Moment hierarchy for the spin-1/2 Heisenberg model on a four-coordinated tetragonal net, J = (1, 1, 1)

Spins 1/2 sit on an infinite four-coordinated tetragonal net. Its 3D cell has eight sites (A1 to A8), and A5(−1,0,1) is A5 shifted by (−1,0,1) cells. Each cell's 16 bonds form three symmetry classes:
class 1, J₁ = 1: A1–A7, A2–A5(−1,0,1), A3–A4, A6–A8(0,0,1) (making dimers)
class 2, J₂ = 1: A1–A2, A1–A2(1,0,0), A3–A6, A3–A6(1,0,0), A4–A5, A4–A5(0,1,0), A7–A8, A7–A8(0,−1,0) (making chains)
class 3, J₃ = 1: A1–A3, A2–A6(0,−1,0), A4–A7(1,1,0), A5–A8 (making dimers)
H = Σ J Sᵢ·Sⱼ counts each bond once, with ħ = 1. Bound the ground-state energy per site, e.

Bounds and proved ranges are rounded outwards (lower ends down, upper ends up), and a tiny safety margin can shift even round values. Gaps and percentages come from the printed numbers.

Let c₁, c₂, c₃ be the means of ⟨S·S⟩ over each class. Then e = 0.5 c₁ + c₂ + 0.5 c₃. Squares give a first bound. Their four-spin terms cancel by S×S = iS, and an unbonded pair is given its extreme S·S.
Let S be A1's spin, and L₁ the spin of A7, L₂ the sum over A2, A2(1,0,0) and L₃ the spin of A3. For U = −3S − 0.5 L₁ − 0.5 L₂ − 0.5 L₃ + iS×(L₁ + L₂ + L₃) and V = 1.5 + S·(L₁ + L₂ + L₃),
  0 ≤ U†·U + V² = 9 + 10S·L₁ + 10S·L₂ + 10S·L₃ + L₁² + 2L₁·L₂ + 2L₁·L₃ + L₂² + 2L₂·L₃ + L₃².
On average S·L₁ = c₁, S·L₂ = 2c₂, S·L₃ = c₃, L₁² = 0.75, L₁·L₂ ≤ 0.5, L₁·L₃ ≤ 0.25, L₂² ≤ 2, L₂·L₃ ≤ 0.5 and L₃² = 0.75, so 10c₁ + 20c₂ + 10c₃ ≥ −15.
Multiplying by 0.05 gives e ≥ −0.7500.

Any state bounds e from above. These repeat a unit along the given cell vectors, perhaps with commuting or disjoint gates on top, so that interval arithmetic can evaluate them on the infinite lattice.
optimized unit | repeated by | e ≤
16 unentangled spins | (1,0,0) (0,1,0) (0,0,2) | −0.5 + 10⁻⁶
16 spins with 32 commuting gates exp(−iθSᶻSᶻ), one a bond, in local axes | (1,0,0) (0,1,0) (0,0,2) | −0.6394
one 16-site cluster | (1,0,0) (0,1,0) (0,0,2) | −0.5889
one 16-site cluster joined by four 4-site gates | (1,0,0) (0,1,0) (0,0,2) | −0.6418

The matrix ⟨P†Q⟩ over any list of operators is positive semidefinite in every state. A ground state averaged over symmetries keeps its energy, so entries can be equated under translations and 8 point operations, and many vanish or coincide by spin symmetries and time reversal. Optimizing over the remaining entries, or moments, is a semidefinite program, whose dual certificate is verified in interval arithmetic. The list is centred on A1, with 1 included, and reach is the sum of an operator's sites' distances from the centre, in bonds. For example, with A1, A7, A2 as sites 0 to 2, the matrix's real part, summed over components, includes
P \ Q | S₀ | S₁ | S₂ | iS₀×S₁ | iS₀×S₂
S₀ | 3/4 | c₁ | c₂ | −c₁ | −c₂
S₁ | c₁ | 3/4 | ⟨S₁·S₂⟩ | c₁ | 0
S₂ | c₂ | ⟨S₁·S₂⟩ | 3/4 | 0 | c₂
iS₀×S₁ | −c₁ | c₁ | 0 | 3/8 − (1/2)c₁ | (1/2)⟨S₁·S₂⟩
iS₀×S₂ | −c₂ | 0 | c₂ | (1/2)⟨S₁·S₂⟩ | 3/8 − (1/2)c₂

rung | operators added (how many) | moments | e ≥ | relative gap to −0.6418 | uncertified c₁, c₂, c₃ | seconds
1 | Sᵢ to reach 1 (5) | 9 | −1.5001 | 134% | −0.75, −0.75, −0.75 | <0.1
2 | Sᵢ to reach 3 (47) | 176 | −1.5001 | 134% | −0.75, −0.75, −0.75 | <0.1
3 | Sᵢ·Sⱼ on bonds to reach 3 (16) | 250 | −1.0001 | 56% | −0.50, −0.50, −0.50 | <0.1
4 | Sᵢ×Sⱼ on bonds to reach 3 (16) | 398 | −0.7054 | 9.9% | −0.35, −0.35, −0.35 | 0.2
5 | rank-2 SᵢSⱼ on bonds to reach 3 (16) | 398 | −0.7054 | 9.9% | −0.35, −0.35, −0.35 | 0.2
6 | products of spins two steps apart to reach 2 (54) | 935 | −0.6919 | 7.8% | −0.35, −0.35, −0.35 | 0.7
7 | three-spin products to reach 2 (24) | 1169 | −0.6903 | 7.6% | −0.35, −0.35, −0.35 | 1
8 | Sᵢ·Sⱼ on bonds to reach 5 (52); Sᵢ×Sⱼ on bonds to reach 5 (52); three-spin products to reach 3 (72) | 3860 | −0.6836 | 6.5% | −0.34, −0.34, −0.34 | 22
Rank 2 is the symmetric traceless part of the tensor product, and pairs two steps apart get all three products. Three-spin products live on connected triples, as Sᵢ(Sⱼ·Sₖ) and Sᵢ·(Sⱼ×Sₖ). The levels of a three-arm star require 2c₂ + c₃ ≥ −1.25, but rungs 1, 2 and 3 have −2.25, −2.25 and −1.50. Rung 4 has −1.05.

Starting from rung 7's −0.6903, each group of operators is either dropped or extended by one shell, and the extensions' gains were used to choose rung 8:
operators | e ≥ if dropped | next reach (how many) | moments | e ≥ if extended
Sᵢ | −0.7163 | 4 (103) | 2395 | −0.6878
Sᵢ·Sⱼ on bonds | −0.6912 | 5 (52) | 1849 | −0.6902
Sᵢ×Sⱼ on bonds | −0.7082 | 5 (52) | 2529 | −0.6872
rank-2 SᵢSⱼ on bonds | −0.6903 | not run | – | –
products of spins two steps apart | −0.7015 | not run | – | –
three-spin products | −0.6919 | 3 (72) | 1820 | −0.6881
Dropping Sᵢ costs most, 0.026 or 54% of that rung's gap. Of the extensions that were run, that of Sᵢ×Sⱼ on bonds gains most, 0.0031 or 6.4% of that rung's gap. Adding Sᵢ·Sⱼ on bonds gained 0.5 at first, but only 0.0009 of that is lost by dropping them now.

Rung 8 raises the −0.7500 worked out above to −0.6836, with a separate certificate that isn't printed. So −0.6836 ≤ e ≤ −0.6418, which is 0.1418 to 0.1836 below the unentangled state's −0.5. Quantum Monte Carlo on 1152 sites at temperature 1/40 gives an uncertified −0.6548 ± 0.0001, 69% of the way from the lower bound to the upper. Minimizing and maximizing a mean under rung 7 and e ≤ −0.6418 bounds it too.
symmetry-averaged mean | rung 8, uncertified | best trial state | proved range
c₁ | −0.341 | −0.310 | −0.539 to −0.128
c₂ | −0.342 | −0.320 | −0.438 to −0.203
c₃ | −0.343 | −0.333 | −0.538 to −0.128
S·S on A1–A6 (2 steps) | 0.195 | not run | 0.027 to 0.247
S·S on A1–A8 (2 steps) | 0.193 | not run | 0.009 to 0.247
S·S on A1–A3(0,−1,0) (3 steps) | −0.189 | not run | −0.388 to 0.096
S·S on A1–A5 (3 steps) | −0.190 | not run | not run
S·S on A1–A4(0,−1,0) (4 steps) | 0.196 | not run | not run

At other values of J₃, rung 7 and a state with commuting gates, its repeating unit and angles chosen afresh for each row, give these bounds, beside the rung's uncertified means:
J₃ | e ≥ | e ≤ | relative gap | c₁ | c₂ | c₃ | S·S on A1–A6
0.25 | −0.5940 | −0.5421 | 9.6% | −0.38 | −0.38 | −0.15 | 0.13
0.5 | −0.6182 | −0.5697 | 8.5% | −0.37 | −0.37 | −0.23 | 0.17
0.75 | −0.6507 | −0.6020 | 8.1% | −0.36 | −0.36 | −0.29 | 0.19
1.25 | −0.7368 | −0.6820 | 8.0% | −0.33 | −0.33 | −0.40 | 0.20
1.5 | −0.7894 | −0.7300 | 8.1% | −0.30 | −0.30 | −0.44 | 0.19
2 | −0.9109 | −0.8422 | 8.2% | −0.26 | −0.26 | −0.52 | 0.17